The vertical doublet–quartet gap of VH⁺, by partitioning

VH⁺ has a bond of 1.64 Å, with z pointing from V to H. Ĥ is the Coulomb Hamiltonian of 5 electrons (18 more are frozen) in 7 orbitals: 6σ² 1δ¹ 3π² of Hartree–Fock (ROHF) in def2-TZVP, and the 3 virtual combinations closest to the MINAO space. Its rounded integrals define a finite-basis problem, not the continuum one. Energies are in mEh, with totals counted from E(ROHF) = −943.201 Eh. The spin-averaged Fock levels are 6σ −603 (69% on H), 1δ −355/−42, 3π −345 (100% on V), 7σ −176 (93% on V) and 8σ 26 (77% on V). Percentages are uncertified weights of orbitals on atoms and, below, of vectors in excitations i → a of the ROHF determinant (only the largest are listed). The active orbitals are then relaxed to minimize the mean energy of the two states below (CASSCF), and keep their names.

Bound G = E(quartet) − E(doublet) between the lowest states of each spin in these orbitals (labels in C₂v), from growing sets of perturbatively selected configurations. Bounds are rounded outwards. Widths are taken from the printed bounds; other table entries, intermediate steps and diagnostics use unrounded values.

As an exception, the bounds on G come from the printed bounds on the two energies. The Ritz bound U is rounded up.

Each set starts from the heaviest configuration in its spin's lowest state, as found by an untimed diagonalization. The kept configurations give a Ritz bound U, with residual r. Replacing Ĥ's block among the others by anything smaller gives a lower bound, as a small Schur complement. Two choices are a flat floor q, and a scaled diagonal U + κ(D − U), with D each configuration's mean energy. The best q and κ are found from that whole block, and proved by Cholesky factorizations. For small r, the scaled bound is usually about U − e₂/κ, where e₂ = Σr²/(D − U) is the second-order correction.

The doublet (120 ²A₂ states) starts from ROHF's occupations. Left outside is a state that is 80% other fillings of 1δ¹ 3π², too low for a useful κ. 
kept | ms | U | ‖r‖ | q | flat bound | e₂ | κ | scaled bound | state that limits κ
2 | 3 | 86.1 | 143 | 63 | −68.7 | – | – | – | 80% other fillings of 1δ¹ 3π²
3 | 3 | 78.0 | 138 | 71 | −63.9 | – | – | – | 52% other fillings of 1δ¹ 3π²
10 | 5 | 68.0 | 112 | 76 | −57.7 | 14.6 | 0.02 | −52.7 | 59% 3π² → 1δ 8σ
19 | 6 | 57.6 | 47.9 | 76 | −57.3 | 3.25 | 0.06 | −47.1 | 59% 3π² → 1δ 8σ
32 | 5 | 54.9 | 24.2 | 76 | −110.4 | 0.964 | 0.06 | −105.4 | 58% 3π² → 1δ 8σ
55 | 7 | 52.2 | 25.7 | 76 | −124.4 | 0.697 | 0.07 | −107.2 | 58% 3π² → 1δ 8σ
With 32 kept, the scaled bound is 160 under the uncertified 51.236, and the flat one 160. Plain U − e₂ is no bound: with 10 kept it gives 53.4, above that 51.236. The estimate e₂/κ = 10 fails in the last row, whose scaled bound is 160 below U.

The quartet (60 ⁴A₂ states) starts from ROHF's occupations. Left outside is a state that is 50% 3π² → 1δ 8σ, too low for a useful κ. With a residual norm of 137.88 and q = 2, the flat bound is 1.87 − √(0.13² + 137.88²) ≈ −136.1.
kept | ms | U | ‖r‖ | q | flat bound | e₂ | κ | scaled bound | state that limits κ
1 | 2 | 1.8 | 138 | 2 | −136.1 | – | – | – | 50% 3π² → 1δ 8σ
5 | 4 | −4.7 | 109 | 2 | −113.8 | 14.2 | 0.02 | −108.5 | 49% 3π² → 1δ 8σ
6 | 3 | −12.7 | 59.0 | 2 | −71.0 | 6.27 | 0.04 | −66.8 | 49% 3π² → 1δ 8σ
10 | 3 | −15.9 | 44.6 | 2 | −104.2 | 2.86 | 0.05 | −102.7 | 48% 3π² → 1δ 8σ
17 | 3 | −18.6 | 4.60 | 2 | −90.3 | 0.0217 | 0.06 | −62.4 | 48% 3π² → 1δ 8σ
27 | 3 | −18.6 | 0.321 | 56 | −172.6 | 0.000189 | 0.20 | −161.7 | 53% 1δ → 8σ
With 17 kept, the scaled bound is 44 under the uncertified −18.666, and the flat one 72. The estimate e₂/κ = 0.00094 fails in the last row, whose scaled bound is 140 below U. Ignoring the signs outside the kept 17, as Gershgorin's discs do, would cut κ from 0.06 to −0.34.

Factorizations show that no other symmetry of either spin in this space falls below its bound. Row by row, with the better lower bound, G lies in [−222.2, 70.5], [−186.5, 59.2], [−134.8, 40.0], [−160.3, 31.2], [−117.3, 86.8] and [−213.9, 88.6]. The last is [−5.9, 2.5] eV, with a width of 433% of the uncertified |G| = 69.90 mEh. The order of the two spins is not decided.

Varying V–H, with new orbitals and about 45% kept:
V–H | doublet | energy | quartet | energy | G
1.64 Å | ²A₂, 80% ROHF's occupations | [−107.2, 52.2] | ⁴A₂, 97% ROHF's occupations | [−161.7, −18.6] | [−213.9, 88.6]
1.80 Å | ²A₂, 76% ROHF's occupations | [−204.1, 53.4] | ⁴A₂, 97% ROHF's occupations | [−109.0, −19.3] | [−162.4, 184.8]
2.00 Å | ²A₂, 72% ROHF's occupations | [−161.2, 62.1] | ⁴A₂, 95% ROHF's occupations | [−88.9, −11.0] | [−151.0, 150.2]